Sums of squares for the gap of a qubit chain with a matrix-product ground state

On an infinite chain with the states |0⟩, |1⟩, Ω has amplitudes ⋯A(s₁)A(s₂)⋯, where
A(0) = [[1,−1], [1,−1]]
A(1) = [[1,−1], [1,1]]
In H = Σhᵢ, each h projects 3 adjacent sites on the kernel of their density matrix in Ω. Bound the bulk gap Δ.

All bounds are rounded outwards (lower ones down, upper ones up). The percentage width comes from the printed bounds, as does the percentage after “at least”, which is rounded down.

The entries of A(s₁)A(s₂)A(s₃) give the 3-site states that occur in Ω:
(1,1): −2|010⟩ − 2|011⟩ − 2|110⟩ − 2|111⟩
(1,2): 2|010⟩ − 2|011⟩ + 2|110⟩ − 2|111⟩
(2,1): −2|010⟩ − 2|011⟩ + 2|110⟩ + 2|111⟩
(2,2): 2|010⟩ − 2|011⟩ − 4|101⟩ − 2|110⟩ − 2|111⟩
They span 4 of 8 dimensions. Products of length 3 span all 2×2 matrices and 4 sites have exactly 4 zero-energy states. So on any longer stretch those differ only by their end indices, and Ω is the infinite chain's only one. The range of h, split into the parts P that it does not mix, is the orthogonal complement, spanned by these orthogonal vectors (squared norms in brackets):
P₁: φ₁ = |000⟩ (1)
P₂: φ₂ = |001⟩ (1)
P₃: φ₃ = |100⟩ (1)
P₄: φ₄ = |010⟩ − |011⟩ + |101⟩ − |110⟩ + |111⟩ (5)

The transfer map E(X) = ΣA(s)XA(s)ᵀ is [[2,−2,−2,2], [2,0,−2,0], [2,−2,0,0], [2,0,0,2]] on X₁₁,X₁₂,X₂₁,X₂₂. From (x − 2)(x³ − 2x² − 16) = 0 its top eigenvalue is λ = 3.391, with left eigenvector L = [[1,−0.3710], [−0.3710,1.438]] and right R = [[1,0.3710], [0.3710,1.438]]. The next in modulus is 2.17e^(±0.60πi), so the correlation length is 2.24.

Upper bound. Superpose, with phases zˣ = e^(ikx), the states in which site x has B in place of A, where B(0) = e₁₁ + e₂₂, B(1) = 2e₁₁ − 4e₂₂ in matrix units eᵢⱼ. A term of H feels only the copies with B under it, and each φ with N ≠ 0 contributes (from unrounded λ, L and R, here and below):
φ | N = ⟨φ|BAA + zABA + z²AAB⟩ | tr(N†LNR)/‖φ‖²
φ₂ | (−2−2z)e₁₂ + (−2−2z)e₂₂ | 19.50 + 19.50 cos k
φ₃ | (2z+2z²)e₂₁ + (−2z−2z²)e₂₂ | 19.50 + 19.50 cos k
φ₄ | (−6−2z)e₁₂ + (2z+6z²)e₂₁ + (−2−16z−2z²)e₂₂ | 113.6 + 23.66 cos k + 0.1686 cos 2k
The sum 152.6 + 62.66 cos k + 0.1686 cos 2k, over λ³tr(LR) = 108.9, is the energy per site: 1.113 at k = 2π/3. Less their component −1.32 along Ω, copies 0,1,2,3 sites apart overlap by 2.70, −0.154, −1.04, 0.491, and the Fourier sum of all overlaps is the squared norm per site, 4.840. So Δ ≤ 0.230. The single mode Σₓe^(ikx)(Oₓ − ⟨O⟩)Ω with O = |1⟩⟨0| and k = π/2 gives 0.371. Optimizing B on 1, 2, 3, 4, 5, 6 sites (4, 8, 16, 32, 64, 128 parameters, 0.1 s) gives Δ ≤ 0.191, 0.180, 0.170, 0.170, 0.169, 0.169 at k = 29π/48.

A short certificate, checked exactly, is M = 0.18{h₁,h₂} + 0.32{h₂,h₃} + 0.32{h₃,h₄} + 0.18{h₄,h₅} + 0.35{h₁,h₃} + 0.3{h₂,h₄} + 0.35{h₃,h₅} + 0.5{h₁,h₄} + 0.5{h₂,h₅} + {h₁,h₅} + ΣᵢΣ_P aᵢ(P) Pᵢ ≥ 0, where h = ΣP:
P | a₁, a₂, a₃, a₄, a₅ | 1 − Σa
P₁ | 1.6, −0.8, −0.7, −0.8, 1.66 | 0.04
P₂ | 0.15, 0.8, 0.15, 0.38, −0.52 | 0.04
P₃ | −0.5, 0.35, 0.1, 0.88, 0.13 | 0.04
P₄ | 0.12, 0.2, 0.33, 0.19, 0.12 | 0.04
The anticommutators have total weight 1 at each distance up to 4, as in H², and farther terms commute and have products ≥ 0. So the translates of M add up to at most H² − 0.04H, and Δ ≥ 0.04.

Lower bounds. Let εₘ be the least nonzero level of m consecutive terms with open ends. Terms more than 2 apart commute, so their products are ≥ 0, and ‖h‖ ≤ 1. Squaring the block and adding its translates, as Knabe did, then gives Δ ≥ (mεₘ − 2²)/(m − 2), which no length below makes positive. More flexibly, a semidefinite program makes Σᵢⱼhᵢhⱼ/(m − |i − j|) − γΣhᵢ/m + Y⊗1 − 1⊗Y ≥ 0 on the block, where Y acts on the excited states of m − 1 terms, within each class of strings that they connect. Over all translates Y cancels and only distant products are missing, so H² ≥ γH and Δ ≥ γ.
m | largest matrix | εₘ ≥ | unknowns in Y | γ | seconds
3 | 28 | 0.2497 | 40 | fails (≈ −0.30) | 0.03
4 | 60 | 0.2165 | 304 | 0.0547 | 0.1
5 | 124 | 0.2218 | 1600 | 0.132 | 2
6 | 252 | 0.2053 | 7264 | 0.158 | 69
7 | 508 | 0.1871 | – | not run | 0.2

What mattered at m = 5. Each version of that inequality is limited by a worst block state (uncertified), whose products at distance 0, 1, … add up to about the best γ, in units of its energy. With Y = 0 it has 21, 24, 10, 24, 21% of its energy on successive terms, whereas Y forces equal shares.
version | % of its energy in the leading parts of h | products by distance | γ
Y = 0 | P₄: 70, P₂: 15, P₃: 15, the rest: <1 | 1.000, −0.649, −0.430, 0.048, 0.002 | none
no products beyond distance 2 | P₄: 74, P₂: 13, P₃: 13, the rest: <1 | 1.000, −0.435, −0.667 | none
full | P₄: 76, P₂: 12, P₃: 12, the rest: <1 | 1.000, −0.397, −0.532, 0.049, 0.012 | 0.132
The best trial state puts <1, 11, 11, 78% of its energy in P₁, P₂, P₃, P₄.

So 0.158 ≤ Δ ≤ 0.169, a width of 6.5% of the upper bound. The level ε₇ exceeds Δ by at least 10%. A ring of 14 sites has gap 0.177 (uncertified), but these bounds are for the infinite chain.